Gap of a valence-bond solid of spins 5/2 and 3

An infinite chain repeats the sites A, B, C, D, of spins 5/2, 5/2, 3, 3. H = Σhᵢ has 2P(4) + 2P(5) on AB, P(7/2) + 3P(9/2) + 2P(11/2) on BC, P(4) + P(5) + 3P(6) on CD and 2P(7/2) + 2P(9/2) + 2P(11/2) on DA, where P(J) projects two neighbours on total spin J. Bound the bulk gap Δ.

All bounds are rounded outwards (lower ones down, upper ones up). The percentage width comes from the printed bounds, as does the percentage after “at least”, which is rounded down.

The ground state Ω has n = 2, 3, 3, 3 spin-½ singlets on AB, BC, CD, DA, which caps J at 3, 5/2, 3, 5/2, and is unique by the AKLT argument. With x = Sᵢ·Sᵢ₊₁:
AB: J = 0, 1, 2, 3, 4, 5 has x = −35/4, −31/4, −23/4, −11/4, 5/4, 25/4, so h = −(4x + 35)(4x + 31)(4x + 23)(4x + 11)(8x − 55)/14515200
BC: J = 1/2, 3/2, 5/2, 7/2, 9/2, 11/2 has x = −10, −17/2, −6, −5/2, 2, 15/2, so h = (x + 10)(2x + 17)(x + 6)(76x² − 1832x + 10785)/4989600
CD: J = 0, 1, 2, 3, 4, 5, 6 has x = −12, −11, −9, −6, −2, 3, 9, so h = (x + 12)(x + 11)(x + 9)(x + 6)(23x² − 287x + 819)/3742200
DA: J = 1/2, 3/2, 5/2, 7/2, 9/2, 11/2 has x = −10, −17/2, −6, −5/2, 2, 15/2, so h = (x + 10)(2x + 17)(x + 6)(8x² − 86x + 215)/75600

Upper bounds. The single mode ΣuᵢSᵢᶻΩ is orthogonal to Ω. Sᵢᶻ raises a bond's total spin J by at most 1, so the bond costs K|uᵢ − uᵢ₊₁|², with K the product of the top J's probability, the mean squared matrix element and the first penalty. Correlations are ⟨SᵢᶻSⱼᶻ⟩ = (Sᵢ+1)(Sⱼ+1)/3 times −n/(n+2) for each bond between.
bond | J: probability | squared element | K | −n/(n+2)
AB | 0: 1/8, 1: 63/200, 2: 7/20, 3: 21/100 | 3 → 4: 20/21 | 2/5 | −1/2
BC | 1/2: 1/3, 3/2: 32/75, 5/2: 6/25 | 5/2 → 7/2: 10/7 | 12/35 | −3/5
CD | 0: 1/7, 1: 12/35, 2: 12/35, 3: 6/35 | 3 → 4: 11/7 | 66/245 | −3/5
DA | 1/2: 1/3, 3/2: 32/75, 5/2: 6/25 | 5/2 → 7/2: 10/7 | 24/35 | −3/5
For uᵢ = (−1)ⁱ a cell has energy 1664/245 and squared norm 43091/669, so Δ ≤ 0.106. Multiplying uᵢ by 0, 2, 3, 2 on A, B, C, D changes these to 4814/245 and 145151/669, so Δ ≤ 0.0906. Optimizing a plane wave that alters Ω's matrix-product tensors on 1, 2 sites (41, 240 parameters, 0.2 s) gives Δ ≤ 0.0891, 0.0630 at a phase per cell of 0. On 1 site, waves with Sᶻ = 0, 1, 2 give 0.0891, 0.0891, 0.282.

On three sites the penalized spins of the two bonds overlap by 6j symbols. The lowest sectors of h₁ + h₂ with several states in which both bonds can be penalized:
sites | total spin | bond spins | overlaps | least nonzero level
ABC | 2 | 4,5 × 7/2,9/2 | [[13√2/42,√22/42], [√33/63,√3/126]] | 0.6876
ABC | 3 | 4,5 × 7/2,9/2,11/2 | [[4√11/21,19√55/462,√66/154], [2√66/63,5√330/1386,√11/462]] | 0.3489
ABC | 4 | 4,5 × 7/2,9/2,11/2 | [[4/7,25√11/154,√6006/462], [2√26/21,5√286/462,1/√924]] | 0.09574
BCD | 5/2 | 7/2,9/2,11/2 × 4,5 | [[4√11/21,2√66/63], [19√55/462,5√330/1386], [√66/154,√11/462]] | 0.2621
BCD | 7/2 | 7/2,9/2,11/2 × 4,5,6 | [[13√330/462,5√5/21,√1001/231], [74√3/231,43√22/924,√910/924], [√195/77,√1430/924,√14/924]] | 0.05548
BCD | 9/2 | 7/2,9/2,11/2 × 4,5,6 | [[−2√33/231,√182/21,√143/33], [47√39/462,17√154/462,4/33], [√78/22,√77/66,√2/66]] | 0.4725
CDA | 5/2 | 4,5 × 7/2,9/2,11/2 | [[4√11/21,19√55/462,√66/154], [2√66/63,5√330/1386,√11/462]] | 0.3268
CDA | 7/2 | 4,5,6 × 7/2,9/2,11/2 | [[13√330/462,74√3/231,√195/77], [5√5/21,43√22/924,√1430/924], [√1001/231,√910/924,√14/924]] | 0.06448
CDA | 9/2 | 4,5,6 × 7/2,9/2,11/2 | [[−2√33/231,47√39/462,√78/22], [√182/21,17√154/462,√77/66], [√143/33,4/33,√2/66]] | 0.5503
DAB | 3 | 7/2,9/2,11/2 × 4,5 | [[4√11/21,2√66/63], [19√55/462,5√330/1386], [√66/154,√11/462]] | (E − 2)(21609E⁴ − 172872E³ + 469714E² − 495880E + 150645) = 0, E = 0.4991
DAB | 4 | 7/2,9/2,11/2 × 4,5 | [[4/7,2√26/21], [25√11/154,5√286/462], [√6006/462,1/√924]] | (E − 2)(21609E⁴ − 172872E³ + 439530E² − 375144E + 39325) = 0, E = 0.1212
DAB | 5 | 7/2,9/2,11/2 × 4,5 | [[√26/42,√39/9], [25√154/462,5√231/198], [√66/22,1/√99]] | (E − 2)(E − 4)(441E² − 1764E + 1339) = 0, E = (42 − 5√17)/21
Over all sectors, listed or not, the nonzero levels are at least 0.0957 on ABC; 0.0554 on BCD; 0.0644 on CDA; 0.1212 on DAB. As H² ≥ Σ(hᵢ + hᵢ₊₁)² − Σhᵢ², and h² is at most its largest weight times h, H² ≥ γH holds with γ, set by CD, equal to 0.0554 + 0.0644 − 3, which is not positive.

Lower bounds. Let εₘ be the least nonzero level of m consecutive terms with open ends. Terms more than 1 apart commute, so their products are ≥ 0, and ‖h‖ ≤ 3. Squaring the block and adding its translates, as Knabe did, then gives Δ ≥ (mεₘ − 3)/(m − 1), which no length below makes positive. More flexibly, a semidefinite program makes Σᵢⱼhᵢhⱼ/(m − |i − j|) − γΣhᵢ/m + Y⊗1 − 1⊗Y ≥ 0 on the block, where Y acts on the excited states of m − 1 terms, within each total spin. Over all translates Y cancels and only distant products are missing, so H² ≥ γH and Δ ≥ γ.
m | largest matrix | εₘ ≥ | its total spin and sites | unknowns in Y | γ | seconds
2 | 6 | 0.0554 | 7/2, BCD | 11 | fails (≈ −1.4) | 0.4
3 | 28 | 0.0509 | 1, BCDA | 282 | fails (≈ −0.15) | 0.7
4 | 156 | 0.0602 | 7/2, ABCDA | 7747 | 0.0289 | 97

What mattered at m = 4. Each version of that inequality is limited by a worst block state (uncertified), whose products at distance 0, 1, … add up to about the best γ, in units of its energy. With Y = 0 it has 6, 23, 43, 28% of its energy on successive terms, whereas Y forces equal shares, on average over where the block starts.
version | % of its energy in the leading parts of h | products by distance | γ
Y = 0 | DA(7/2): 31, AB(4): 23, CD(4): 19, DA(9/2): 11, the rest: 16 | 1.735, −2.340, 0.279, 0.007 | none
no products beyond distance 1 | AB(4): 23, DA(7/2): 18, CD(4): 16, BC(7/2): 15, the rest: 28 | 1.686, −2.148 | none
full | CD(4): 34, BC(7/2): 26, DA(7/2): 14, AB(4): 13, the rest: 13 | 1.3890, −1.5952, 0.2270, 0.0082 | 0.0289

So 0.0289 ≤ Δ ≤ 0.0630, a width of 54% of the upper bound. The bound from the best explicit u above is too high by at least 43%.